The ground-state spin of Fe₁₂ as an icosahedron

Sites 1, 3, 5, 6, 7, 12 are Fe²⁺ (s = 2); sites 2, 4, 8, 9, 10, 11 are Fe³⁺ (s = 5/2). H = Σ J Sᵢ·Sⱼ over 30 bonds (model values, cm⁻¹):
J = 60 on 2–4, 2–9, 2–10, 4–8, 4–9, 8–9, 8–11, 9–10, 9–11, 10–11
J = 10 on 1–3, 1–6, 1–12, 3–5, 3–6, 5–6, 5–7, 6–7, 6–12, 7–12
J = 6 on 1–2, 1–10, 2–3, 3–4, 4–5, 5–8, 7–8, 7–11, 10–12, 11–12
Without diagonalizing, which total spin from 0 to 27 has the least energy E(S)? M is the total Sᶻ.

Bounds are rounded outwards (lower ones down, upper ones up). Differences and the percentage come from the printed bounds.

Lieb–Mattis fails on the loop 1–2–3–1, with its 3 antiferromagnetic bonds. A best collinear state turns 2, 3, 6, 7, 8, 10 down and frustrates 10 bonds, for an energy −4450 + 2×1365 = −1720 and |M| = 0. A matrix-product state certifies E(0) ≤ −2491.9. Any sector with a lower bound above that is out.

Split H − 226M into solvable pieces, whose minima add up to a lower bound. S(A) sums the spins on the sites A, and a ⊗ b → c gives the sizes of two spins and of their sum. M′ is a piece's own M:
  22 S₂·S₄ − 44M′ is least at 5/2 ⊗ 5/2 → 1: 22×(−7.75) − 44×1 = −214.5; likewise S₂·S₁₀, S₄·S₈, S₈·S₁₁ and S₁₀·S₁₁
  2 S₁·S(3,12) − 12M′ is least at 2 ⊗ 4 → 5: 2×2 − 12×5 = −56; likewise S₃·S(1,5), S₅·S(3,7), S₇·S(5,12) and S₁₂·S(1,7)
  S₂·S(4,10) is least at 5/2 ⊗ 5 → 5/2: −15; likewise S₄·S(2,8), S₈·S(4,11), S₁₀·S(2,11) and S₁₁·S(8,10)
  4 S₆·S(1,3,5,7,12) − 76M′ is least at 2 ⊗ 10 → 12: 4×20 − 76×12 = −832
  3 S(1,2,10)² − 24M′ is least at spin 3: 3×12 − 24×3 = −36; likewise S(2,3,4)², S(4,5,8)², S(7,8,11)² and S(10,11,12)²
  15 S(2,4,9)² − 45M′ is least at spin 1/2: 15×0.75 − 45×(1/2) = −11.25; likewise S(2,9,10)², S(4,8,9)², S(8,9,11)² and S(9,10,11)²
  3 S(1,5)·S(3,6) − 30M′ is least at 4 ⊗ 4 → 8: 3×16 − 30×8 = −192; likewise S(1,6)·S(3,12), S(1,7)·S(6,12), S(3,7)·S(5,6) and S(5,12)·S(6,7)
Bonds in several pieces get their full J: 2×3 + 2×2 = 10 on 1–3; 4 + 2×3 = 10 on 1–6; 30 + 22 + 6 + 2×1 = 60 on 2–4; 2×30 = 60 on 2–9 (and bonds equivalent by symmetry). The pieces' fields total 76 + 3×30 + 24 + 3×12 = 226 on 1, 3, 5, 7, 12; 2×45 + 2×44 + 2×24 = 226 on 2, 4, 8, 10, 11; 76 + 5×30 = 226 on 6; 5×45 = 225 on 9. The field missing on single spins costs at most 1×(5/2) = 2.5. Subtract the squares' s(s+1) terms, 2321.25. The sum is −5×214.5 − 5×56 − 5×15 − 832 − 5×36 − 5×11.25 − 5×192 − 2.5 − 2321.25 = −5779.5, so at M = S, E(S) ≥ −5779.5 + 226S. That reaches −2491.9 at S ≈ 14.55, and excludes S ≥ 15.

A moment bound minimizes ⟨H⟩ requiring only ⟨O†O⟩ ≥ 0 for spin polynomials O of a given degree (at degree 3, scalars and vectors on connected sites), and that S² acts as S(S+1) in the moments used. Optimality adds two facts about a sector's lowest state: ⟨[H, Sᵢ·Sⱼ×Sₖ]⟩ = 0, and ⟨[O, [H, O]]⟩ ≥ 0 for O = Σ c Sᵢ·Sⱼ. Certified bounds on E(S) (costs are for S = 0), with a dash where one wasn't run:
S | multiplets | degree 1 (12 moments, <0.1 s) ≥ | degree 2 (275, 0.3 s) ≥ | + optimality (275, 0.4 s) ≥ | + degree 3 (3128, 19 s) ≥ | trial ≤
0 | 839,960 | −2930.4 | −2571.4 | −2563.9 | −2517.5 | −2491.9
1 | 2,443,320 | −2928.3 | −2566.6 | −2559.3 | −2513.4 | −2486.7
2 | 3,828,126 | −2917.0 | −2553.8 | −2546.7 | −2501.7 | −2474.3
3 | 4,883,586 | −2897.9 | −2533.2 | −2526.5 | −2482.5 | –
4 | 5,544,201 | −2870.7 | −2504.7 | −2498.4 | −2455.7 | –
5 | 5,795,491 | −2835.4 | −2468.4 | – | – | –
6 | 5,670,866 | −2791.4 | −2424.2 | – | – | –
7 | 5,241,042 | −2738.1 | −2371.7 | – | – | –
8 | 4,598,836 | −2674.0 | −2310.5 | – | – | –
9 | 3,842,786 | −2600.1 | −2239.2 | – | – | –
10 | 3,062,766 | −2517.9 | −2157.4 | – | – | –
11 | 2,329,836 | −2427.4 | – | – | – | –
12 | 1,691,307 | −2328.4 | – | – | – | –
13 | 1,170,741 | −2221.0 | – | – | – | –
14 | 771,661 | −2105.2 | – | – | – | –
The spins not listed are already excluded.

Degree 1 removes S = 11 to 14; degree 2 removes S = 5 to 10; optimality removes none; degree 3 removes S = 3 and 4. E(0) is enclosed to 25.6 cm⁻¹ (1.0% of 2491.9). The bounds don't decide among S = 0, 1 and 2. The trial energy for S = 1 is 5.2 cm⁻¹ above that for 0, and E(1) is enclosed to 26.7.

Uncertified, symmetrized ⟨Sᵢ·Sⱼ⟩ at S = 0 in the last relaxation (trial state in brackets), for one bond of each symmetry class: −1.48 (−1.43) on 1–2, −3.34 (−3.31) on 1–3, −1.52 (−1.49) on 1–6, −5.13 (−5.11) on 2–4, −2.15 (−2.11) on 2–9.